Lower bounds from spin-reflection positivity for 2,6-naphthoquinodimethane in the Pariser–Parr–Pople model

The molecule is C₁₂H₁₀, with the SMILES C=C1C=CC2=CC(=C)C=CC2=C1. Its 12 carbons, numbered in that order, have one π orbital each, and the 13 bonds are 1–2–…–8, 9–10–11–12, 2–12, 5–11 and 7–9. The Hamiltonian is H = −Σ tᵢⱼhᵢⱼ + U Σ nᵢ↑nᵢ↓ + Σ Vᵢⱼ(nᵢ − 1)(nⱼ − 1), where hᵢⱼ = Σσ (c†ᵢσ cⱼσ + h.c.) hops along a bond. The hopping tᵢⱼ is 2.6 eV on 1–2, 3–4, 5–6, 7–8, 9–10 and 11–12, and 2.2 eV on the other bonds, with U = 8 eV. The geometry is idealized as flat, with bonds of 1.4 Å, regular rings and radial bonds from the rings. The last sum has each pair of atoms once. At r Å apart, Vᵢⱼ is the screened form U/(2√(1 + 0.6117r²)) rounded to 0.01 eV, which at the shortest distances gives 2.70 eV at 1.40 Å, 1.87 eV at 2.42 Å and 1.66 eV at 2.80 Å.

E(M) is the lowest energy of this finite lattice model with 12 π electrons and Sᶻ = M, that is, with total spin at least M. We certify these energies and the spin gap.

Bounds are rounded outwards (lower ones down, upper ones up), unless marked ≈. Differences and percentages come from the printed numbers, and errors marked < are rounded up.

Atoms 1, 3, 5, 7, 10 and 12 form one sublattice, against six in the other, and we start from half the difference, M = 0. Exchange particles and holes for the down spins, with a sign on one sublattice. A state becomes a 924×924 matrix W, indexed by the occupations a of six up electrons and b of six down holes. H acts as L(W) = TW + WT + D∘W, where T is the spinless hopping, ∘ multiplies entries, and D(a, b) = ½Σᵢⱼ Vᵢⱼ(aᵢ − bᵢ)(aⱼ − bⱼ) with Vᵢᵢ = 8 eV. Moving one electron from atom 1 to 2 costs D = 8 − 2.7 = 5.3 eV. The matrix V has no eigenvalue below 4.57 eV, so the cross term −a·Vb is minus a Gram matrix.

Replacing a Hermitian W by |W| can't raise that term and changes no other, so some lowest state has W₀ ⪰ 0 (Lieb). If W ≻ 0 and L(W) ⪰ eW, then E(0) tr(W₀W) = tr(W₀L(W)) ≥ e tr(W₀W). This matrix form of Barta's bound needs only 924×924 factorizations for 853,776 amplitudes. The Hückel levels are ±5.556, ±4.380, ±3.298, ±3.072, ±1.908 and ±0.657 eV. W = 1 has L(W) = 2T, so the lowest six give e ≈ 2×(−18.871) = −37.742 eV. The best determinant found gives −21.99899 eV and a converged Lanczos vector −24.28093 eV. Errors below are measured from the latter, as shares of the correlation energy between the two, 2.28194 eV.

The matrix exp(−βT) is a projected spin-density-wave state, and multiplying its entries by exp(−gD), a Jastrow factor, keeps it positive (β and g are in 1/eV). With tr W² = 1 and δ = 10⁻⁷ added to the diagonal, the largest e and the Rayleigh quotient bracket E(0) (a dash is below −100):

β | g = 0 | g = 0.02 | g = 0.05 | g = 0.07 | g = 0.1
0.2 | [−27.0, −19.7] | [−27.5, −18.9] | [−28.4, −17.6] | [−29.0, −16.5] | [−29.8, −14.9]
0.4 | [–, −22.6] | [−65, −22.9] | [−25.6, −22.8] | [−25.9, −22.4] | [−26.8, −21.4]
0.5 | [–, −22.5] | [−94, −23.2] | [−29.9, −23.55] | [−25.4, −23.40] | [−26.2, −22.6]
1 | [–, −21.8] | [–, −22.8] | [−59, −23.79] | [−44, −24.06] | [−39, −23.91]
2 | [–, −21.2] | [–, −22.4] | [–, −23.49] | [−86, −23.83] | [−70, −23.81]
5 | [–, −21.1] | [–, −22.2] | [–, −23.35] | [–, −23.72] | [–, −23.73]

The best lower bound here, at β = 0.5 and g = 0.07, errs by 49%, and the best upper bound, at β = 1 and g = 0.07, by 9.7%. The latter state's own lower bound is worse than that of W = 1. Lanczos vectors grown from W = 1 needn't be positive, so δ is tuned for their lower bounds.

steps | least eigenvalue of W | δ | E(0) ≥ | error | E(0) ≤ | error
4 | −0.04 | 0.1 | −30.64 | 279% | −19.066 | 229%
8 | −0.009 | 0.1 | −26.54 | 99% | −23.630 | 29%
12 | −0.004 | 0.1 | −29.04 | 209% | −24.229 | 2.3%
16 | −7×10⁻⁴ | 0.003 | −26.33 | 90% | −24.2767 | 0.19%
24 | −5×10⁻⁵ | 3×10⁻⁴ | −24.71 | 19% | −24.28091 | 0.00088%
32 | −10⁻⁶ | 10⁻⁵ | −24.2866 | 0.25% | −24.28093 | <0.0005%

After 78 Lanczos steps, W's eigenvalues begin 0.836, 0.336, 0.196, 0.160 and 0.159. With δ = 10⁻⁹ it proves −24.28094 ≤ E(0) ≤ −24.28093 eV, in 6.5 s. Other sectors go the same way.

M | size of W | free electrons | E(M) ≥ | E(M) ≤ | E(M) − E(M − 1)
0 | 924 | −37.742 | −24.2810 | −24.2809 | –
1 | 792 | −36.428 | −23.4203 | −23.4202 | [0.8606, 0.8608]
2 | 495 | −32.612 | −20.8327 | −20.8326 | [2.5875, 2.5877]
3 | 220 | −26.468 | −16.8010 | −16.8008 | [4.0316, 4.0319]
4 | 66 | −19.872 | −12.2024 | −12.2023 | [4.5984, 4.5987]
5 | 12 | −11.112 | −6.7001 | −6.7000 | [5.5022, 5.5024]
6 | 1 | 0.000 | 0.0000 | 0.0000 | [6.7000, 6.7001]

So the ground state is a singlet, and the lowest state of higher spin is 0.8606 to 0.8608 eV above it, against 1.314 eV for free electrons.